Rydberg blockade on a 48-site patch of the kagome lattice, at detuning Δ = −1

48 atoms sit on a triangular grid of spacing 1 (dots are empty):
 .   .   1   2   3   4   .   .
   .   .   5   .   6   .   .
 .   .   7   8   9  10  11   .
   .  12   .  13   .  14   .
15  16  17  18  19  20  21  22
  23   .  24   .  25   .  26
27  28  29  30  31  32  33  34
   .  35   .  36   .  37   .
 .  38  39  40  41  42   .   .
   .   .  43   .  44   .   .
 .   .  45  46  47  48   .   .
A radius of 1.9 blockades 150 pairs. No such pair may be doubly excited. In units of half the Rabi frequency, H = −Σ σˣᵢ − Δk on the allowed configurations, where k counts excited atoms and Δ = −1. Bound the lowest energy E₀.

Bounds, including those on Hψ/ψ, ⟨k⟩ and the cliques' levels, are rounded outwards (lower ones down, upper ones up). Widths come from the printed bounds.

Keeping the blockade only inside the cliques {1,7}, {2,5,8}, {3,4,6}, {9,13,19}, {10,11,14}, {12,17,18}, {15,23,27}, {16}, {20}, {21,25,33}, {22,26,34}, {24,28,29}, {30,40}, {31,32,36}, {35,38,39}, {37,41,42}, {43,45,46}, {44,47,48} enlarges the space, which can only lower the energy. Each clique is then a superatom whose drive grows as √size, with lowest level −(−1 + √(1 + 4×3))/2 > −1.303, −(−1 + √(1 + 4×2))/2 = −1 and −(−1 + √(1 + 4×1))/2 > −0.619, so E₀ ≥ −14×1.303 − 2×1 − 2×0.619 = −21.48. Keeping it inside the larger parts {1…24} and {25…48}, with 6797 and 6797 states, certified diagonalization gives E₀ ≥ −8.446 − 8.446 = −16.892.

Off-diagonal elements are ≤ 0, so E₀ ≥ min Hψ/ψ for any ψ > 0 (Barta). The N(k) configurations with k excitations leave at most F(k) atoms free to be excited. Take ψ = 0.45ᵏ. Then Hψ/ψ (last column) is lowest for an excited set that leaves the most free:
k | N | F | −k/0.45 + k − 0.45F ≥
0 | 1 | 48 | −21.6
1 | 48 | 44 | −21.03
2 | 978 | 41 | −20.9
3 | 11,138 | 38 | −20.77
4 | 78,668 | 34 | −20.19
5 | 362,080 | 31 | −20.07
6 | 1,113,250 | 28 | −19.94
7 | 2,313,308 | 26 | −20.26
8 | 3,264,649 | 23 | −20.13
9 | 3,137,522 | 20 | −20
10 | 2,062,155 | 17 | −19.88
11 | 934,300 | 14 | −19.75
12 | 296,035 | 11 | −19.62
13 | 67,508 | 9 | −19.94
14 | 11,937 | 7 | −20.27
15 | 1840 | 5 | −20.59
16 | 242 | 3 | −20.91
17 | 22 | 1 | −21.23
18 | 1 | 0 | −22
So this ψ gives E₀ ≥ −22.00. From above, ψ = 0.35ᵏ weights the rows by N×0.1225ᵏ, mostly k = 0 (1.3%), k = 1 (7.9%), k = 2 (19.7%), k = 3 (27.4%), k = 4 (23.7%), k = 5 (13.4%), k = 6 (5.0%) and k = 7 (1.3%). The unrounded weights give ⟨k⟩ ≥ 3.325, so E₀ ≤ −(−1 + 2/0.35)⟨k⟩ ≤ −15.67.

Now let ψ be any function of k. Barta gives E₀ ≥ −20.18 if every ratio r(k) = ψ(k+1)/ψ(k) has F(k)r(k) ≤ 20.18 + k − k/r(k−1). Rounding each down:
  r(0) = 20.18/48 → 0.4204
  r(1) = (20.18 + 1 − 1/0.4204)/44 → 0.4273
  r(2) = (20.18 + 2 − 2/0.4273)/41 → 0.4268
  r(3) = (20.18 + 3 − 3/0.4268)/38 → 0.425
  then 0.4343, 0.4408, 0.4488, 0.4454, 0.4442, 0.4459, 0.456, 0.504, 0.7609, 1.7883, 3.7644, 6.239, 11.2051, 35.6628
and finally 20.18 + 18 − 18/35.6628 ≈ 38 ≥ 0. This is a tridiagonal eigenproblem with squared off-diagonals (k+1)F(k) = 48, 88, 123, 152, 170, 186, 196, 208, 207, 200, 187, 168, 143, 126, 105, 80, 51, 18. Rayleigh's upper bound replaces F(k) by its mean (k+1)N(k+1)/N(k), giving 48, 81.5, 102, 113, 115, 111, 102, 90.3, 77.8, 65.7, 54.8, 45.6, 38.5, 34.7, 34.7, 33.7, 26.3, 14.7.

Barta's and Rayleigh's bounds, each optimized separately, with parameters counted after symmetry and widths relative to the 15.69 that driving provably gains:
  ψ(k), from the two tridiagonal eigenvalues (18 parameters, 0.1 s): [−20.18, −15.69], 29%
The larger parts do better from below, and narrow that to [−16.892, −15.69], 7.7%.

Elsewhere ψ(k) gives [−10.13, −9.06] at Δ = −4, [−27.02, −19.68] at Δ = 0, [−48.07, −41.50] at Δ = 2 and [−360.92, −360.73] at Δ = 20. For large Δ the ends approach −18Δ − 18/Δ and −18Δ − 14.7/Δ.